Weighted clusters for the transverse-field Ising ferromagnet on the J₁–J₂ square lattice, J = (−1, −0.4), h = 4

Spins 1/2 with Pauli matrices X, Y, Z sit on the infinite J₁–J₂ square lattice. Its 2D cell has one site (A), and A(1,0) is A shifted by (1,0) cells. Each cell's four bonds form two symmetry classes:
class 1, J₁ = −1: A–A(1,0), A–A(0,1) (first neighbours, making a connected net)
class 2, J₂ = −0.4: A–A(1,1), A–A(1,−1) (second neighbours, making separate nets)
H = Σ J ZᵢZⱼ − h Σ Xᵢ counts each bond once, with h = 4. Bound the ground-state energy per site, e.

Bounds are rounded outwards (lower ones down, upper ones up). Unless stated otherwise, gaps and percentages come from the printed numbers.

Let z₁, z₂ be the means of ⟨ZZ⟩ over each class and x that of ⟨X⟩ over the sites. Then e = −2z₁ − 0.8 z₂ − 4x. A site's X term anticommutes with its half of its bonds, of norm 2.8. Their squares add, so e ≥ −√(4² + 2.8²) ≥ −4.8827.

Any state bounds e from above. These repeat a unit along the given cell vectors, perhaps with commuting or disjoint gates on top, so that interval arithmetic can evaluate them on the infinite lattice.
optimized unit | repeated by | e ≤
one unentangled spin | (1,0) (0,1) | −4.2285
one spin with 4 commuting gates exp(−iθSᶻSᶻ), one a bond, in local axes | (1,0) (0,1) | −4.2663
one 16-site cluster | (4,0) (0,4) | −4.2559
one 16-site cluster joined by three 4-site gates | (4,0) (0,4) | −4.2675

For Anderson's cluster bound, spread one cell's total couplings, −2 for z₁, −0.8 for z₂ and −4 for x, over the matching terms in a cluster, to make an operator W. Averaged over its symmetry copies, ⟨W⟩ = e in the ground state, so e ≥ λ for its lowest eigenvalue λ. The weights can be tuned, and other terms added with weights that cancel over equivalent places, since neither changes that average. These are six of 50 clusters tried with tuned weights, each the best trade-off of bound and simplicity in its size range, except III, picked as a weaker contrast:
I, A with four of its eight neighbours: A, A(1,0), A(−1,0), A(0,1), A(0,−1)
II, a tetrahedron with three of its twelve neighbours: A, A(1,0), A(0,−1), A(1,−1), A(−1,−2), A(−1,−1), A(0,−2)
III, a class-2 square with four of its 17 neighbours: A, A(1,1), A(2,0), A(1,−1), A(0,1), A(0,−1), A(2,1), A(2,−1)
IV, A with its eight neighbours: A, A(1,0), A(−1,0), A(0,1), A(0,−1), A(1,1), A(1,−1), A(−1,1), A(−1,−1)
V, A with its eight neighbours and two further sites: A, A(−1,0), A(1,0), A(0,1), A(0,−1), A(−1,1), A(−1,−1), A(1,1), A(1,−1), A(0,2), A(0,−2)
VI, a tetrahedron with eight of its twelve neighbours: A, A(1,0), A(0,−1), A(1,−1), A(−1,0), A(0,1), A(2,0), A(1,1), A(−1,−1), A(0,−2), A(2,−1), A(1,−2)

The table has certified lower bounds on e, with the number of free weights in brackets. The gap is from a row's best bound to the best trial state's energy, relative to that energy's magnitude, 4.2675.
cluster | sites | bonds by class | equal weights | tuned weights | added pair terms | added three-site terms | gap | seconds
I | 5 | 4+4 | −4.5268 | −4.4607 (1) | none free | none free | 4.5% | 0.1
II | 7 | 8+6 | −4.4378 | −4.3758 (5) | −4.3753 (11) | −4.3753 (37) | 2.5% | 0.6
III | 8 | 8+4 | −4.4563 | −4.4185 (1) | −4.4030 (4) | −4.4029 (11) | 3.2% | 0.4
IV | 9 | 12+8 | −4.4132 | −4.3401 (4) | −4.3385 (11) | −4.3383 (47) | 1.7% | 1
V | 11 | 14+12 | −4.4096 | −4.3254 (10) | −4.3171 (40) | not run | 1.2% | 13
VI | 12 | 16+14 | −4.3906 | −4.3182 (5) | −4.3126 (16) | not run | 1.1% | 6
On VI, tuned weights close 59% of the gap from −4.3906 and added pair terms 4.5%. The 7 sites of II beat the 8 of III by 0.0276.

Number the sites of VI from 1 to 12. Each row's terms share its weight evenly.
for | terms | equal weight | mean in a ground state of that W | tuned weight
z₁ | 1–2, 1–3, 2–4, 3–4 | −0.5 | 0.511 | −1
z₁ | 1–5, 1–6, 2–7, 2–8, 3–9, 3–10, 4–11, 4–12 | −1 | 0.413 | −1
z₁ | 5–9, 6–8, 7–11, 10–12 | −0.5 | 0.353 | 0
z₂ | 1–4, 2–3 | −4/35 | 0.476 | −0.3
z₂ | 1–8, 1–9, 2–6, 2–11, 3–5, 3–12, 4–7, 4–10 | −16/35 | 0.379 | −0.5
z₂ | 5–6, 7–8, 9–10, 11–12 | −8/35 | 0.295 | 0
x | 1, 2, 3, 4 | −4/3 | 0.721 | −3.2
x | 5, 6, 7, 8, 9, 10, 11, 12 | −8/3 | 0.859 | −0.8
Equal weights let x be 0.721 on site 1 but 0.859 on the equivalent site 5. Tuning gives these two terms the weights −0.80 and −0.10, and both means become 0.810 in a mixture of the tuned W's lowest states. With these rounded weights, interval Cholesky factorization proves W ≥ −4.3190, so e ≥ −4.3190. The table's −4.3182 comes from a separate certificate, with the weights tuned to seven decimals.

That optimum still tells apart operators that the lattice makes equivalent. Added terms equalize the sets (a) and (b) in turn, each the best of up to four tried, using four of the eleven further free weights.
set | added terms | mean just before its turn | weight
(a) | Y₁Y₄, Y₂Y₃ | −0.072 | −0.72
(a) | Y₁Y₈, Y₂Y₁₁, Y₃Y₁₂, Y₄Y₇, Y₃Y₅, Y₂Y₆, Y₁Y₉, Y₄Y₁₀ | −0.062 | 0.65
(a) | Y₅Y₆, Y₇Y₈, Y₉Y₁₀, Y₁₁Y₁₂ | −0.051 | 0.07
(b) | X₁X₄, X₂X₃ | 0.681 | −0.6
(b) | X₁X₈, X₂X₁₁, X₃X₁₂, X₄X₇, X₃X₅, X₂X₆, X₁X₉, X₄X₁₀ | 0.685 | 0.67
(b) | X₅X₆, X₇X₈, X₉X₁₀, X₁₁X₁₂ | 0.688 | −0.07
The eight earlier weights are now −0.81, −1.17, −0.02, −1.01, 0.01, 0.2, −3.27, −0.73. With this rounding, W ≥ −4.3139, so e ≥ −4.3139, a gain of 0.0051. With unrounded weights, the two steps bring 78% and 22% of the gain. The table's −4.3126 comes from a separate certificate, with all 16 free weights tuned to seven decimals.

The best lower bound is the table's entry for VI with added pair terms, whose certificate isn't printed. So −4.3126 ≤ e ≤ −4.2675, which is 0.0390 to 0.0841 below the unentangled state's −4.2285. Quantum Monte Carlo on 900 sites at temperature 1/10 gives an uncertified −4.2740 ± 0.0016, 86% of the way from the lower bound to the upper.
uncertified mean | optimum of cluster VI | best trial state | difference × coefficient in e
z₁ | 0.3912 | 0.4490 | −0.1156
z₂ | 0.3683 | 0.4219 | −0.0429
x | 0.8089 | 0.7580 | 0.2036
The last column adds up to 0.0451, which is cluster VI's gap.

Retuning cluster V, without added terms, at other values of h gives these bounds, beside its uncertified means:
h | e ≥ | z₁ | z₂ | x
1 | −2.8895 | 0.97 | 0.97 | 0.18
2 | −3.1604 | 0.87 | 0.87 | 0.36
3 | −3.6261 | 0.68 | 0.67 | 0.58
5 | −5.2031 | 0.22 | 0.19 | 0.92
6 | −6.1477 | 0.15 | 0.11 | 0.96
8 | −8.0964 | 0.09 | 0.06 | 0.98
Used as a trial state at another h, the original ground state has energy e + (−x)(h − 4), which can't be below that row's bound. Since e ≤ −4.2675, h = 5 gives x ≤ (−5.2031 + 4.2675)/(−1) ≤ 0.936 and h = 3 gives x ≥ (−3.6261 + 4.2675)/1 ≥ 0.641.